Casimir inequalities for the spin-½ Heisenberg three-leg ladder

Each cell n ∈ ℤ has spins aₙ, bₙ and cₙ of length ½ (ħ = 1), and

H = Σₙ [2 (aₙ·aₙ₊₁ + bₙ·bₙ₊₁ + cₙ·cₙ₊₁) + aₙ·bₙ + bₙ·cₙ].

Bound the ground-state energy per cell, e, in exact rationals by adding angular momenta.

Bounds and percentage ranges are rounded outwards (lower ends down, upper ends up). The gap and percentages come from the printed bounds.

Averaged over n, let x = ⟨aₙ·aₙ₊₁ + cₙ·cₙ₊₁⟩/2, y = ⟨bₙ·bₙ₊₁⟩ and z = ⟨aₙ·bₙ + bₙ·cₙ⟩/2, so that e = 4x + 2y + 2z. A block here is two groups of spins, with one coupling inside each and one between them. The pairs in a group of total length A add up to [A(A + 1) − Σs(s + 1)]/2, and groups of lengths A ≥ B have a scalar product in [−B(A + 1), AB]. A block's lowest level, averaged over its images under the lattice's symmetries, is a linear inequality on the means, and a linear program combines these.

Single bonds give x ≥ −3/4, y ≥ −3/4 and z ≥ −3/4, so e ≥ −3 − 3/2 − 3/2 = −6.

Blocks of three spins:
- a₂·(a₁ + a₃) ≥ −½×(1 + 1), so x ≥ −1/2 (the last optimum had −3/4).
- b₂·(b₁ + b₃) ≥ −½×(1 + 1), so y ≥ −1/2 (was −3/4).
- b₁·(a₁ + c₁) ≥ −½×(1 + 1), so z ≥ −1/2 (was −3/4).
Then e = 4x + 2y + 2z ≥ −2 − 1 − 1 = −4. An optimal point is x = −1/2, y = −1/2, z = −1/2.

Blocks of four spins:
- a₂·(a₁ + b₂ + a₃) ≥ −½×(3/2 + 1), so 2x + z ≥ −5/4 (was −3/2).
- b₂·(b₁ + a₂ + b₃) ≥ −½×(3/2 + 1), so 2y + z ≥ −5/4 (was −3/2).
Then e = 2x + (2x + z) + (2y + z) ≥ −1 − 5/4 − 5/4 = −7/2 = −3.5. An optimal point is x = −1/2, y = −1/2, z = −1/4. Such blocks of five or six gain nothing in x, y and z alone.

All two-group blocks of up to six among seven consecutive spins (ordered a₁, b₁, c₁, a₂, …), with 10 unknowns, stay at −7/2.

From above, take products of blocks in which two groups at full length are coupled to their least total spin. The projection theorem gives the moments, and a bond between blocks has their product. Periods of 1, 2 and 3 cells were searched.
- Single spins, repeated every two cells: point a₁, c₁, b₂ up and b₁, a₂, c₂ down. Then x = −1/4, y = −1/4 and z = −1/4, so e ≤ −2.
- Pairs, repeated every two cells: couple a₁ with a₂ to a singlet, so that ⟨a₁·a₂⟩ = −3/4; likewise b₁ with b₂; likewise c₁ with c₂. Then x = (−2×3/4 + 2×0)/4 = −3/8, y = (−3/4 + 0)/2 = −3/8 and z = 0, so e ≤ −9/4 = −2.25.
- Up to five spins: nothing lower was found.

Numerically, weighted clusters of 13 spins certify e ≥ −3.150 (1 s for the best cluster tried), and a matrix-product state of bond dimension 32 certifies e ≤ −2.964 (1 s). The gap between the rational bounds −7/2 and −9/4 is 1.25, about 42% of |e| ≈ 2.964. By the numerical bounds, the rational lower bound's own error is 28 to 43% of that gap.

The matrix-product state has x = −0.416, y = −0.392 and z = −0.258 (uncertified). Its excess over −7/2, which includes its own error, is the sum of each inequality's slack times its multiplier:

inequality | slack | multiplier | product
x ≥ −1/2 | 0.084 | 2 | 0.168
2x + z ≥ −5/4 | 0.160 | 1 | 0.160
2y + z ≥ −5/4 | 0.208 | 1 | 0.208

These products, from the rounded means, add up to 0.536.

With coupling J on the z bonds, e = 4x + 2y + 2Jz. Other blocks then matter too:
- b₂·(b₁ + a₂ + c₂ + b₃) ≥ −½×(2 + 1), so y + z ≥ −3/4.

J | optimal x, y, z | e ≥
0 to 2 | −1/2, −1/2, −1/4 | −3 − (1/2)J
2 to 8 | −3/8, −1/4, −1/2 | −2 − J